B₂⁸⁺ at a bond length of 0.6, lowest ³Σu⁺ state: a two-sided bound from Temple's inequality, with a James–Coolidge function

Electrons 1 and 2 move around two fixed nuclei on the z axis: A, of charge 5, at z = −0.3, and B, of charge 5, at z = 0.3. Electron 1's distances from them are a₁ and b₁, electron 2's are a₂ and b₂, u is the distance between the electrons, and ∇ acts on the coordinates of both. E is the lowest level that is unchanged by rotations about the axis and by reflections in planes through it, is odd in z, and is antisymmetric in 1 and 2. In atomic units, without the constant Coulomb energy between A and B,
  H = −∇²/2 + V, with V = −5/a₁ − 5/a₂ − 5/b₁ − 5/b₂ + 1/u.
The task is to bound E from both sides, without a basis set. Proved bounds are rounded outwards at each step, starting from unrounded values, and the window comes from the printed bounds.

Use the prolate spheroidal coordinates λ₁ = (a₁ + b₁)/0.6 and μ₁ = (a₁ − b₁)/0.6, let p₁ = λ₁² − μ₁², and likewise for electron 2, so that V = 1/u − 100λ₁/(3p₁) − 100λ₂/(3p₂). The state is a function of λ₁, μ₁, λ₂, μ₂ and u that is antisymmetric in 1 and 2, and odd when μ₁ and μ₂ both change sign. With Δ = ∇²,
  |∇λ₁|² = 100(λ₁² − 1)/(9p₁), |∇μ₁|² = 100(1 − μ₁²)/(9p₁), |∇u|² = 2, Δλ₁ = 200λ₁/(9p₁), Δμ₁ = −200μ₁/(9p₁), Δu = 4/u,
  ∇λ₁·∇u = (λ₁(p₁ − λ₂² − μ₂² + 100u²/9) + 2λ₂μ₁μ₂)/(2up₁),
  ∇μ₁·∇u = −(μ₁(−p₁ − λ₂² − μ₂² + 100u²/9) + 2λ₁λ₂μ₂)/(2up₁),
and likewise with 1 and 2 exchanged. The other products of gradients are 0.

Let E₁ be the next level among states of this form. On these states (H − E)(H − E₁) ≥ 0, as no level lies between. For a trial state with mean ⟨H⟩ < E₁ and variance σ² = ⟨H²⟩ − ⟨H⟩², that gives
  ⟨H⟩ − σ²/(E₁ − ⟨H⟩) ≤ E ≤ ⟨H⟩ (Temple's inequality).
E₁ may be replaced by a proved lower bound that is still above ⟨H⟩, but not by a variational estimate, which is too high. So first bound E₁ from below.

Leaving out the repulsion can only lower each level, and leaves sums of two orbital energies. The two orbitals have opposite angular momenta about the axis, and a larger angular momentum costs more. The lowest such state of this form is 1σg1σu, and every other is at least as high as 1σg2σu, 2σg1σu or 1πu1πg.

To bound the orbital energies from below, let T = (k² − ∇²)/2 for one electron, and let −U be its attraction to the nuclei. By the Birman–Schwinger principle, it has as many levels below −k²/2 as kT⁻¹U has eigenvalues above k. For one nucleus of charge Z, that operator's eigenvalues are Z/n, and its eigenfunctions are the Sturmians of shell n, which are hydrogen-like orbitals that all have the exponent k. Keep the shells n ≤ N on each nucleus, and raise its other eigenvalues to Z/(N + 1). The result is the constant 10/(N + 1) plus an operator of finite rank, whose eigenvalues come from the Sturmians' overlaps, such as (1 + kR) exp(−kR) for two 1s Sturmians a distance R apart. Solving for k, separately for each parity in x, y and z, gives these lower bounds:
  orbital | N = 1 | N = 2 | N = 3
  1σg | −29.21 | −24.62 | −23.50
  2σg | −12.51 | −9.60 | −8.50
  1σu | −26.91 | −20.75 | −18.89
  1πu | −12.51 | −10.18 | −9.78
  2σu | −12.51 | −8.37 | −7.17
  1πg | −12.51 | −6.97 | −6.00
Those for N = 3 were verified in interval arithmetic. They give −30.67 for 1σg2σu, −27.39 for 2σg1σu and −15.78 for 1πu1πg, which proves E₁ ≥ −30.67.

Now take ψ = P exp(−S), with P a polynomial and S = α(λ₁ + λ₂). Then
  Hψ = (WP + ∇S·∇P − ΔP/2) exp(−S), with W = V + ΔS/2 − |∇S|²/2.
If every term of P has a factor 1 + u/2 or u², the term P/u cancels from Hψ, which simplifies the integrals, though a triplet's exact cusp would need 1 + u/4. The variance is the mean square of Hψ/ψ − ⟨H⟩, the deviation of the local energy. The tables of regions show where that is large, but do not steer the search. Each round screens the unused terms in a fixed list of 48, with rough integrals and exponents. It shortlists the three that look best and, at random, up to three that look poorer, optimizes these more accurately, and keeps whichever gives the least σ². From round 4 on, it also keeps the runner-up, not counting near-ties, if that cuts σ² by a further 12% or so. For each state that is kept, P is optimized again after S is rounded. These rounds are only computed, and the last state is then treated rigorously.

Start with S = 1.7(λ₁ + λ₂) and P = (1 + u/2)(μ₁ − μ₂).
Then ⟨H⟩ ≈ −37.43 and σ² ≈ 69. Temple's correction is about 69/6.8 ≈ 10.

Round 1. Of five regions, which may overlap, these have the largest shares of the variance:
  region | probability | share of σ² | mean deviation there
  an electron within 0.1 of a nucleus | 14% | 66% | −8
  μ₁μ₂ > 0.4 | 1% | 12% | 1
  μ₁μ₂ < −0.4 | 35% | 56% | −6
With the parameters that minimize σ² for each shortlisted term:
  term | its coefficient | ⟨H⟩ | σ²
  (1 + u/2)(μ₁²μ₂ − μ₁μ₂²) | −1.1 | −38.22 | 23.8
  (1 + u/2)(λ₂²μ₁³ − λ₁²μ₂³) | 0.067 | −37.46 | 57.4
  (1 + u/2)(λ₂μ₁²μ₂ − λ₁μ₁μ₂²) | −0.64 | −38.30 | 25.7
  (1 + u/2)(λ₁³μ₁ − λ₂³μ₂) | 0.047 | −37.45 | 66.2
  (1 + u/2)(λ₁μ₁³μ₂² − λ₂μ₁²μ₂³) | 0.71 | −38.30 | 27.0
Keep (1 + u/2)(μ₁²μ₂ − μ₁μ₂²). Rounded, S = 1.75(λ₁ + λ₂) and P = (1 + u/2)(μ₁ − μ₂ − (μ₁²μ₂ − μ₁μ₂²)).
Then ⟨H⟩ ≈ −38.23 and σ² ≈ 24. Temple's correction is about 24/7.6 ≈ 3.2.

Round 2. Of five regions, which may overlap, these have the largest shares of the variance:
  region | probability | share of σ² | mean deviation there
  an electron within 0.1 of a nucleus | 17% | 37% | −2
  μ₁μ₂ > 0.4 | under 0.5% | 14% | −38
  μ₁μ₂ < −0.4 | 50% | 30% | −0.6
With the parameters that minimize σ² for each shortlisted term:
  term | its coefficient | ⟨H⟩ | σ²
  u²(λ₁μ₁ − λ₂μ₂) | 0.23 | −38.24 | 23.2
  (1 + u/2)(λ₁²μ₁³ − λ₂²μ₂³) | 0.25 | −38.54 | 10.6
  (1 + u/2)(λ₁μ₁³ − λ₂μ₂³) | 0.38 | −38.56 | 7.60
  (1 + u/2)(λ₁λ₂²μ₁ − λ₁²λ₂μ₂) | no gain (meaning under about 1%)
  (1 + u/2)(μ₁³ − μ₂³) | 0.34 | −38.43 | 10.9
Keep (1 + u/2)(λ₁μ₁³ − λ₂μ₂³). Rounded, S = 1.8(λ₁ + λ₂) and P = (1 + u/2)(μ₁ − μ₂ − 1.3(μ₁²μ₂ − μ₁μ₂²) + 0.4(λ₁μ₁³ − λ₂μ₂³)).
Then ⟨H⟩ ≈ −38.56 and σ² ≈ 7.7. Temple's correction is about 7.7/7.9 ≈ 0.97.

Round 3. Of five regions, which may overlap, these have the largest shares of the variance:
  region | probability | share of σ² | mean deviation there
  an electron within 0.1 of a nucleus | 18% | 43% | 0.5
  μ₁μ₂ > 0.4 | 1% | 23% | −4
  μ₁μ₂ < −0.4 | 53% | 31% | 0.4
With the parameters that minimize σ² for each shortlisted term:
  term | its coefficient | ⟨H⟩ | σ²
  u²(μ₁⁴μ₂ − μ₁μ₂⁴) | −0.71 | −38.56 | 5.18
  (1 + u/2)(μ₁⁴μ₂³ − μ₁³μ₂⁴) | −0.35 | −38.57 | 4.64
  (1 + u/2)(λ₂μ₁³μ₂² − λ₁μ₁²μ₂³) | 0.11 | −38.54 | 7.17
  (1 + u/2)(λ₂μ₁⁴μ₂ − λ₁μ₁μ₂⁴) | −0.19 | −38.59 | 4.81
Keep (1 + u/2)(μ₁⁴μ₂³ − μ₁³μ₂⁴). Rounded, S = 1.76(λ₁ + λ₂) and P = (1 + u/2)(μ₁ − μ₂ − (μ₁²μ₂ − μ₁μ₂²) + 0.3(λ₁μ₁³ − λ₂μ₂³) − 0.4(μ₁⁴μ₂³ − μ₁³μ₂⁴)).
Then ⟨H⟩ ≈ −38.57 and σ² ≈ 4.8. Temple's correction is about 4.8/7.9 ≈ 0.61.

Round 4. Of five regions, which may overlap, these have the largest shares of the variance:
  region | probability | share of σ² | mean deviation there
  an electron within 0.1 of a nucleus | 18% | 40% | 0.5
  an electron over 0.5 from both nuclei | 15% | 19% | 0.5
  μ₁μ₂ > 0.4 | under 0.5% | 40% | −7
With the parameters that minimize σ² for each shortlisted term:
  term | its coefficient | ⟨H⟩ | σ²
  (1 + u/2)(λ₁μ₁²μ₂ − λ₂μ₁μ₂²) | 0.41 | −38.62 | 3.21
  (1 + u/2)(λ₂μ₁ − λ₁μ₂) | −0.21 | −38.64 | 2.97
  (1 + u/2)(λ₁μ₁⁴μ₂ − λ₂μ₁μ₂⁴) | no gain
  (1 + u/2)(λ₁³μ₁ − λ₂³μ₂) | 0.012 | −38.60 | 4.43
  (1 + u/2)(λ₂μ₁²μ₂ − λ₁μ₁μ₂²) | −0.40 | −38.62 | 3.08
The table's best two together give σ² ≈ 2.20.
Keep (1 + u/2)(λ₂μ₁ − λ₁μ₂) and (1 + u/2)(λ₂μ₁²μ₂ − λ₁μ₁μ₂²). Rounded, S = 1.75(λ₁ + λ₂) and P = (1 + u/2)(μ₁ − μ₂ − 0.4(μ₁²μ₂ − μ₁μ₂²) + 0.24(λ₁μ₁³ − λ₂μ₂³) − 0.3(μ₁⁴μ₂³ − μ₁³μ₂⁴) − 0.17(λ₂μ₁ − λ₁μ₂) − 0.23(λ₂μ₁²μ₂ − λ₁μ₁μ₂²)).
Then ⟨H⟩ ≈ −38.66 and σ² ≈ 2.2. Temple's correction is about 2.2/8.0 ≈ 0.28.

Round 5. Of five regions, which may overlap, these have the largest shares of the variance:
  region | probability | share of σ² | mean deviation there
  an electron within 0.1 of a nucleus | 18% | 28% | 0.2
  an electron over 0.5 from both nuclei | 14% | 21% | within ±0.05
  μ₁μ₂ < −0.4 | 52% | 28% | 0.2
With the parameters that minimize σ² for each shortlisted term:
  term | its coefficient | ⟨H⟩ | σ²
  u²(λ₁μ₁ − λ₂μ₂) | −0.042 | −38.66 | 2.16
  (1 + u/2)(λ₁²μ₁ − λ₂²μ₂) | 0.11 | −38.68 | 1.56
  u²(λ₁λ₂μ₁ − λ₁λ₂μ₂) | −0.014 | −38.66 | 2.17
  u²(λ₁μ₁³ − λ₂μ₂³) | −0.14 | −38.67 | 1.93
  (1 + u/2)(λ₁μ₁ − λ₂μ₂) | 0.34 | −38.68 | 1.48
  (1 + u/2)(λ₁λ₂μ₁ − λ₁λ₂μ₂) | 0.12 | −38.67 | 1.73
Keep (1 + u/2)(λ₁μ₁ − λ₂μ₂). Rounded, S = 1.9(λ₁ + λ₂) and P = (1 + u/2)(μ₁ − μ₂ − 0.5(μ₁²μ₂ − μ₁μ₂²) + 0.47(λ₁μ₁³ − λ₂μ₂³) − 0.5(μ₁⁴μ₂³ − μ₁³μ₂⁴) + 0.01(λ₂μ₁ − λ₁μ₂) − 0.6(λ₂μ₁²μ₂ − λ₁μ₁μ₂²) + 0.37(λ₁μ₁ − λ₂μ₂)).
Then ⟨H⟩ ≈ −38.68 and σ² ≈ 1.5. Temple's correction is about 1.5/8.0 ≈ 0.19.

Round 6. With the parameters that minimize σ² for each shortlisted term:
  term | its coefficient | ⟨H⟩ | σ²
  (1 + u/2)(μ₁³μ₂² − μ₁²μ₂³) | 0.11 | −38.683 | 1.44
  (1 + u/2)(μ₁³ − μ₂³) | 0.30 | −38.689 | 1.19
  u²(μ₁ − μ₂) | −0.77 | −38.691 | 1.11
  u³(μ₁³ − μ₂³) | no gain
  u²(μ₁⁴μ₂ − μ₁μ₂⁴) | −0.58 | −38.681 | 1.29
The table's best two together give σ² ≈ 0.620.
Keep u²(μ₁ − μ₂) and (1 + u/2)(μ₁³ − μ₂³). Rounded, S = 1.85(λ₁ + λ₂) and P = (1 + u/2)(μ₁ − μ₂ − 1.1(μ₁²μ₂ − μ₁μ₂²) + 0.27(λ₁μ₁³ − λ₂μ₂³) − 0.7(μ₁⁴μ₂³ − μ₁³μ₂⁴) + 0.14(λ₂μ₁ − λ₁μ₂) − 0.94(λ₂μ₁²μ₂ − λ₁μ₁μ₂²) + 0.94(λ₁μ₁ − λ₂μ₂) + 0.55(μ₁³ − μ₂³)) − 1.2u²(μ₁ − μ₂).
Then ⟨H⟩ ≈ −38.702 and σ² ≈ 0.63. Temple's correction is about 0.63/8.0 ≈ 0.079.

Round 7. Of five regions, which may overlap, these have the largest shares of the variance:
  region | probability | share of σ² | mean deviation there
  an electron within 0.1 of a nucleus | 17% | 46% | within ±0.05
  an electron over 0.5 from both nuclei | 14% | 18% | within ±0.05
  μ₁μ₂ < −0.4 | 50% | 34% | within ±0.05
With the parameters that minimize σ² for each shortlisted term:
  term | its coefficient | ⟨H⟩ | σ²
  (1 + u/2)(μ₁⁴μ₂ − μ₁μ₂⁴) | −0.20 | −38.702 | 0.464
  (1 + u/2)(λ₂μ₁⁴μ₂ − λ₁μ₁μ₂⁴) | −0.14 | −38.702 | 0.447
  (1 + u/2)(λ₁λ₂²μ₁ − λ₁²λ₂μ₂) | no gain
  (1 + u/2)(λ₂³μ₁ − λ₁³μ₂) | no gain
  u³(μ₁²μ₂ − μ₁μ₂²) | no gain
One more, within 2% of the best, is left out of the table.
Keep (1 + u/2)(λ₂μ₁⁴μ₂ − λ₁μ₁μ₂⁴). Rounded, S = 1.85(λ₁ + λ₂) and P = (1 + u/2)(μ₁ − μ₂ − 1.2(μ₁²μ₂ − μ₁μ₂²) + 0.25(λ₁μ₁³ − λ₂μ₂³) − 0.54(μ₁⁴μ₂³ − μ₁³μ₂⁴) + 0.15(λ₂μ₁ − λ₁μ₂) − 0.82(λ₂μ₁²μ₂ − λ₁μ₁μ₂²) + λ₁μ₁ − λ₂μ₂ + 0.6(μ₁³ − μ₂³) − 0.14(λ₂μ₁⁴μ₂ − λ₁μ₁μ₂⁴)) − 1.2u²(μ₁ − μ₂).
Then ⟨H⟩ ≈ −38.702 and σ² ≈ 0.46. Temple's correction is about 0.46/8.0 ≈ 0.058.

Round 8. With the parameters that minimize σ² for each shortlisted term:
  term | its coefficient | ⟨H⟩ | σ²
  (1 + u/2)(λ₁μ₁³μ₂² − λ₂μ₁²μ₂³) | 0.35 | −38.703 | 0.291
  u²(μ₁⁴μ₂ − μ₁μ₂⁴) | −0.57 | −38.702 | 0.392
  (1 + u/2)(μ₁³μ₂² − μ₁²μ₂³) | 0.40 | −38.703 | 0.307
  (1 + u/2)(λ₁λ₂μ₁³ − λ₁λ₂μ₂³) | no gain
  (1 + u/2)(μ₁⁴μ₂ − μ₁μ₂⁴) | no gain
Keep (1 + u/2)(λ₁μ₁³μ₂² − λ₂μ₁²μ₂³). Rounded, S = 1.85(λ₁ + λ₂) and P = (1 + u/2)(μ₁ − μ₂ − 1.4(μ₁²μ₂ − μ₁μ₂²) + 0.2(λ₁μ₁³ − λ₂μ₂³) − 0.23(μ₁⁴μ₂³ − μ₁³μ₂⁴) + 0.14(λ₂μ₁ − λ₁μ₂) − 0.53(λ₂μ₁²μ₂ − λ₁μ₁μ₂²) + 1.04(λ₁μ₁ − λ₂μ₂) + 0.6(μ₁³ − μ₂³) − 0.24(λ₂μ₁⁴μ₂ − λ₁μ₁μ₂⁴) + 0.35(λ₁μ₁³μ₂² − λ₂μ₁²μ₂³)) − 1.2u²(μ₁ − μ₂).
Then ⟨H⟩ ≈ −38.704 and σ² ≈ 0.30. Temple's correction is about 0.30/8.0 ≈ 0.038.

Round 9. Of five regions, which may overlap, these have the largest shares of the variance:
  region | probability | share of σ² | mean deviation there
  an electron within 0.1 of a nucleus | 17% | 36% | within ±0.05
  μ₁μ₂ > 0.4 | 1% | 25% | −1.5
  μ₁μ₂ < −0.4 | 50% | 30% | 0.02
With the parameters that minimize σ² for each shortlisted term:
  term | its coefficient | ⟨H⟩ | σ²
  u²(λ₂μ₁²μ₂ − λ₁μ₁μ₂²) | 0.18 | −38.704 | 0.271
  u²(λ₂²μ₁ − λ₁²μ₂) | 0.022 | −38.703 | 0.285
  (1 + u/2)(λ₁²λ₂μ₁ − λ₁λ₂²μ₂) | 0.033 | −38.704 | 0.260
One more, within 2% of the best, is left out of the table.
Keep (1 + u/2)(λ₁²λ₂μ₁ − λ₁λ₂²μ₂). Rounded, S = 1.88(λ₁ + λ₂) and P = (1 + u/2)(μ₁ − μ₂ − 1.4(μ₁²μ₂ − μ₁μ₂²) + 0.25(λ₁μ₁³ − λ₂μ₂³) − 0.2(μ₁⁴μ₂³ − μ₁³μ₂⁴) + 0.2(λ₂μ₁ − λ₁μ₂) − 0.64(λ₂μ₁²μ₂ − λ₁μ₁μ₂²) + 1.05(λ₁μ₁ − λ₂μ₂) + 0.6(μ₁³ − μ₂³) − 0.26(λ₂μ₁⁴μ₂ − λ₁μ₁μ₂⁴) + 0.4(λ₁μ₁³μ₂² − λ₂μ₁²μ₂³) + 0.03(λ₁²λ₂μ₁ − λ₁λ₂²μ₂)) − 1.3u²(μ₁ − μ₂).
Then ⟨H⟩ ≈ −38.704 and σ² ≈ 0.27. Temple's correction is about 0.27/8.0 ≈ 0.034.

Round 10. With the parameters that minimize σ² for each shortlisted term:
  term | its coefficient | ⟨H⟩ | σ²
  u²(μ₁⁴μ₂ − μ₁μ₂⁴) | −0.39 | −38.704 | 0.246
  (1 + u/2)(λ₁μ₁⁴μ₂ − λ₂μ₁μ₂⁴) | −0.11 | −38.704 | 0.246
  u²(λ₁λ₂μ₁ − λ₁λ₂μ₂) | no gain
  (1 + u/2)(λ₁λ₂μ₁²μ₂ − λ₁λ₂μ₁μ₂²) | −0.077 | −38.703 | 0.253
  (1 + u/2)(λ₁λ₂²μ₁ − λ₁²λ₂μ₂) | −0.044 | −38.705 | 0.232
Keep (1 + u/2)(λ₁λ₂²μ₁ − λ₁²λ₂μ₂). Rounded, S = 1.9(λ₁ + λ₂) and P = (1 + u/2)(μ₁ − μ₂ − 1.5(μ₁²μ₂ − μ₁μ₂²) + 0.33(λ₁μ₁³ − λ₂μ₂³) − 0.2(μ₁⁴μ₂³ − μ₁³μ₂⁴) + 0.4(λ₂μ₁ − λ₁μ₂) − 0.84(λ₂μ₁²μ₂ − λ₁μ₁μ₂²) + 1.2(λ₁μ₁ − λ₂μ₂) + 0.68(μ₁³ − μ₂³) − 0.32(λ₂μ₁⁴μ₂ − λ₁μ₁μ₂⁴) + 0.5(λ₁μ₁³μ₂² − λ₂μ₁²μ₂³) + 0.09(λ₁²λ₂μ₁ − λ₁λ₂²μ₂) − 0.05(λ₁λ₂²μ₁ − λ₁²λ₂μ₂)) − 1.5u²(μ₁ − μ₂).
Then ⟨H⟩ ≈ −38.705 and σ² ≈ 0.24. Temple's correction is about 0.24/8.0 ≈ 0.030.

Round 11. Of five regions, which may overlap, these have the largest shares of the variance:
  region | probability | share of σ² | mean deviation there
  an electron within 0.1 of a nucleus | 17% | 34% | 0.1
  an electron over 0.5 from both nuclei | 15% | 20% | within ±0.05
  μ₁μ₂ < −0.4 | 50% | 26% | 0.03
With the parameters that minimize σ² for each shortlisted term:
  term | its coefficient | ⟨H⟩ | σ²
  u²(μ₁⁴μ₂ − μ₁μ₂⁴) | −0.51 | −38.705 | 0.213
  (1 + u/2)(λ₂μ₁³μ₂² − λ₁μ₁²μ₂³) | no gain
  (1 + u/2)(μ₁³μ₂² − μ₁²μ₂³) | 0.19 | −38.705 | 0.226
  u²(λ₂μ₁ − λ₁μ₂) | 0.36 | −38.705 | 0.207
  u³(μ₁ − μ₂) | 0.64 | −38.705 | 0.214
Keep u²(λ₂μ₁ − λ₁μ₂). Rounded, S = 1.9(λ₁ + λ₂) and P = (1 + u/2)(μ₁ − μ₂ − 1.8(μ₁²μ₂ − μ₁μ₂²) + 0.36(λ₁μ₁³ − λ₂μ₂³) − 0.25(μ₁⁴μ₂³ − μ₁³μ₂⁴) + 0.5(λ₂μ₁ − λ₁μ₂) − 0.8(λ₂μ₁²μ₂ − λ₁μ₁μ₂²) + 1.4(λ₁μ₁ − λ₂μ₂) + 0.75(μ₁³ − μ₂³) − 0.35(λ₂μ₁⁴μ₂ − λ₁μ₁μ₂⁴) + 0.52(λ₁μ₁³μ₂² − λ₂μ₁²μ₂³) + 0.1(λ₁²λ₂μ₁ − λ₁λ₂²μ₂) − 0.083(λ₁λ₂²μ₁ − λ₁²λ₂μ₂)) − 2.3u²(μ₁ − μ₂) + 0.38u²(λ₂μ₁ − λ₁μ₂).
Then ⟨H⟩ ≈ −38.705 and σ² ≈ 0.21. Temple's correction is about 0.21/8.0 ≈ 0.026.

Round 12. With the parameters that minimize σ² for each shortlisted term:
  term | its coefficient | ⟨H⟩ | σ²
  (1 + u/2)(λ₁λ₂μ₁²μ₂ − λ₁λ₂μ₁μ₂²) | −0.20 | −38.706 | 0.187
  (1 + u/2)(λ₁²μ₁³ − λ₂²μ₂³) | no gain
  (1 + u/2)(μ₁⁴μ₂ − μ₁μ₂⁴) | −0.14 | −38.705 | 0.201
Two more, within 2% of the best, are left out of the table.
Keep (1 + u/2)(λ₁λ₂μ₁²μ₂ − λ₁λ₂μ₁μ₂²). Rounded, S = 1.93(λ₁ + λ₂) and P = (1 + u/2)(μ₁ − μ₂ − 2.1(μ₁²μ₂ − μ₁μ₂²) + 0.49(λ₁μ₁³ − λ₂μ₂³) − 0.3(μ₁⁴μ₂³ − μ₁³μ₂⁴) + 0.7(λ₂μ₁ − λ₁μ₂) − 0.94(λ₂μ₁²μ₂ − λ₁μ₁μ₂²) + 1.87(λ₁μ₁ − λ₂μ₂) + 0.93(μ₁³ − μ₂³) − 0.47(λ₂μ₁⁴μ₂ − λ₁μ₁μ₂⁴) + 0.69(λ₁μ₁³μ₂² − λ₂μ₁²μ₂³) + 0.15(λ₁²λ₂μ₁ − λ₁λ₂²μ₂) − 0.12(λ₁λ₂²μ₁ − λ₁²λ₂μ₂) − 0.2(λ₁λ₂μ₁²μ₂ − λ₁λ₂μ₁μ₂²)) − 3.1u²(μ₁ − μ₂) + 0.5u²(λ₂μ₁ − λ₁μ₂).
Then ⟨H⟩ ≈ −38.705 and σ² ≈ 0.19. Temple's correction is about 0.19/8.0 ≈ 0.024.
One more round still finds a gain, but only 12 rounds were planned, so stop here.

For the last state kept, Neumann's expansion of 1/u reduces the integrals to one dimension, where they were enclosed in interval arithmetic. One term of (Hψ)² has a factor 1/u², which that expansion can't treat. It is the square of a vector's component along the line between the electrons, and where they are close it was bounded by the whole vector's square, which adds a little to the variance. The result is ⟨H⟩ ≈ −38.70548 and σ² ≤ 0.202. Temple's correction is at most 0.202/8.03 ≤ 0.0252, which proves −38.7307 ≤ E ≤ −38.7054, a window of 0.025.